A bulk donor with uniaxial chiral spin–orbit coupling, in a Zeeman field

In effective atomic units, H = ½p² + 0.2(σ_xp_x + σ_yp_y) + σ_zp_z − ½σ_z − 1/r, with Pauli matrices σ. Enclose E, the lowest level with J_z = L_z + σ_z/2 = 1/2, in the 3D continuum.

Bounds are rounded outwards (lower ones down, upper ones up). Gaps and percentages come from the printed numbers.

Without the attraction, H₀ has the lowest band ½p² − √((0.2p_x)² + (0.2p_y)² + (p_z − 0.5)²). At its minimum the spin lies along the field, and the energy is E₀ = −1²/2 − 0.5 = −1.

Absorbing the coupling into a matrix gauge field costs at most (0.04 + 0.04 + 1)/2, so the diamagnetic inequality gives E ≥ −0.5 − 0.54 − 0.5 = −1.54. Giving 0.245p² to the attraction puts its lowest level in this sector, n = 1, at −0.5/0.49. Then the band of H₀ − 0.245p² starts at −1²/1.02 − 0.5 = −151/102. Together, E ≥ −2.5009. From above, the trial function e^(−λr) with nℓ, m, spin = 1s, 0, ↑ has ⟨H⟩ = 0.5λ² − λ − 0.5, and λ = 1 gives E ≤ −1.

To prove E ≥ ε, show that H − ε has no negative eigenvalue. For a share t of the kinetic energy, write H − ε = [t(p² + λ²)/2 − 1/r] + W. The bracket is diagonal in the Sturmians, which are Coulomb functions with the common exponent λ and ⟨1/r⟩ = 1, here times i^ℓ. Its entries are tλn − 1, with n = radial nodes + ℓ + 1, so only the first few are negative. If W ≥ 0, then W ≥ WP(PWP)⁻¹PW for any projector P (Aronszajn), and with P on a few Sturmians that leaves a finite matrix. For one function φ, with w = ⟨s, Wφ⟩ on each Sturmian s, the determinant changes sign, so that one negative eigenvalue is lifted, if ⟨φ, Wφ⟩ + Σw²/(tλn − 1) < 0. Sturmians left out of a table have w = 0.

Take t = 0.36, λ = 1.8 and ε = −1.87. Then the band of H₀ − 0.18p² starts at −1²/1.28 − 0.5 = −41/32. That is at least ε + tλ²/2 = −1.2868, so W ≥ 0. For the single Sturmian φ with nℓ, m, spin = 1s, 0, ↑,
  Wφ = [1.152/r + 0.25 + 0.2(σ_xp_x + σ_yp_y) + σ_zp_z − ½σ_z]φ.
The table has each operator's element between s and φ at λ = 1. By scaling, w is their sum with the weights 0.25/1.8 ≈ 0.13889, 0.2, 1 and −0.5/1.8 ≈ −0.27778, plus 1.152 for s = φ.
s (nℓ, m, spin) | overlap | σ_xp_x + σ_yp_y | σ_zp_z | σ_z | w | tλn − 1 | w²/(tλn − 1)
1s, 0, ↑ | 1 | 0 | 0 | 1 | 1.013 | −0.352 | −2.915
2s, 0, ↑ | −√2/2 | 0 | 0 | −√2/2 | 0.09821 | 0.296 | 0.03259
2p, 1, ↓ | 0 | −1 | 0 | 0 | −0.2000 | 0.296 | 0.1351
2p, 0, ↑ | 0 | 0 | √2/2 | 0 | 0.7071 | 0.296 | 1.689
The last column and ⟨φ, Wφ⟩ = 1.013 add up to −0.045 < 0. That lifts the bracket's only negative entry, so E ≥ −1.87.

Now P takes all Sturmians with n ≤ N. The upper bound is Rayleigh–Ritz's in the same shells, with its own λ, and both are checked in interval arithmetic.
N | functions | λ | t | lower | upper | gap/binding | seconds, given λ
1 | 1 | 1.7 | 0.38 | −1.87 | −1.00 | 1.7 | 0.009
2 | 4 | 1.5 | 0.33 | −1.65 | −1.36 | 0.57 | 0.009
3 | 9 | 1.5 | 0.296 | −1.545 | −1.468 | 0.15 | 0.01
5 | 25 | 1.5 | 0.28 | −1.5097 | −1.5049 | 0.0095 | 0.01
7 | 49 | 1.5 | 0.279 | −1.507649 | −1.50741 | 4.7e-4 | 0.02
10 | 100 | 1.5 | 0.279 | −1.50755598 | −1.5075538 | 4.3e-6 | 0.03
14 | 196 | 1.5 | 0.27 | −1.5075552180 | −1.5075552144 | 7.1e-9 | 0.04
The binding energy obeys 0.5075552144 ≤ E₀ − E ≤ 0.5075552180, and relative gaps use its lower end. The earlier lower bounds fall short of the best upper one by 6.4% (diamagnetic inequality), 196% (shared kinetic energy) and 71% (one-function projection).

Perturbation theory from −1/2 adds −0.5 at first order, and −0.54 (ℓ = 1) at second order. Its total, −1.5400, is below the best lower bound by 6.4% of the binding energy.

Keeping only the lowest angular momenta, at N = 7 and the same λ, with t searched afresh:
max ℓ | its weight in ψ at N = 14 (uncertified) | lower | upper
0 | 0.5074 | −1.87 | −0.99
1 | 0.3412 | −1.63 | −1.38
2 | 0.1124 | −1.544 | −1.476
3 | 0.0299 | −1.5157 | −1.5000
4 | 0.0071 | −1.5092 | −1.5057

The best Ritz function's moments (uncertified), with the first trial's in brackets, are ⟨1/r⟩ ≈ 1.01 (1.00), ⟨r⟩ ≈ 1.48 (1.50), ⟨σ_xp_x + σ_yp_y⟩ ≈ −0.0765 (0), ⟨σ_zp_z⟩ ≈ −0.992 (0) and ⟨σ_z⟩ ≈ 0.995 (1.00).

Varying a factor on the coupling:
factor | E₀ | binding at least | at most
0.3 | −0.545 | 0.50120 | 0.50121
0.7 | −0.745 | 0.50491 | 0.50492
1 | −1 | 0.50755 | 0.50756
1.4 | −1.48 | 0.50996 | 0.50997

The sector's lowest level of H + gσ_z is concave in g, and its slope is the mean ⟨σ_z⟩. So the chords between lower bounds at ±g and E ≤ −1.5075552144 enclose that mean.
g | lower at g | lower at −g | mean ≥ | ≤
0.1 | −1.4081012020 | −1.6070866628 | 0.99454 | 0.99532
0.01 | −1.4976059998 | −1.5175052041 | 0.994921 | 0.994999
0.002 | −1.5055653123 | −1.5095451544 | 0.994951 | 0.994970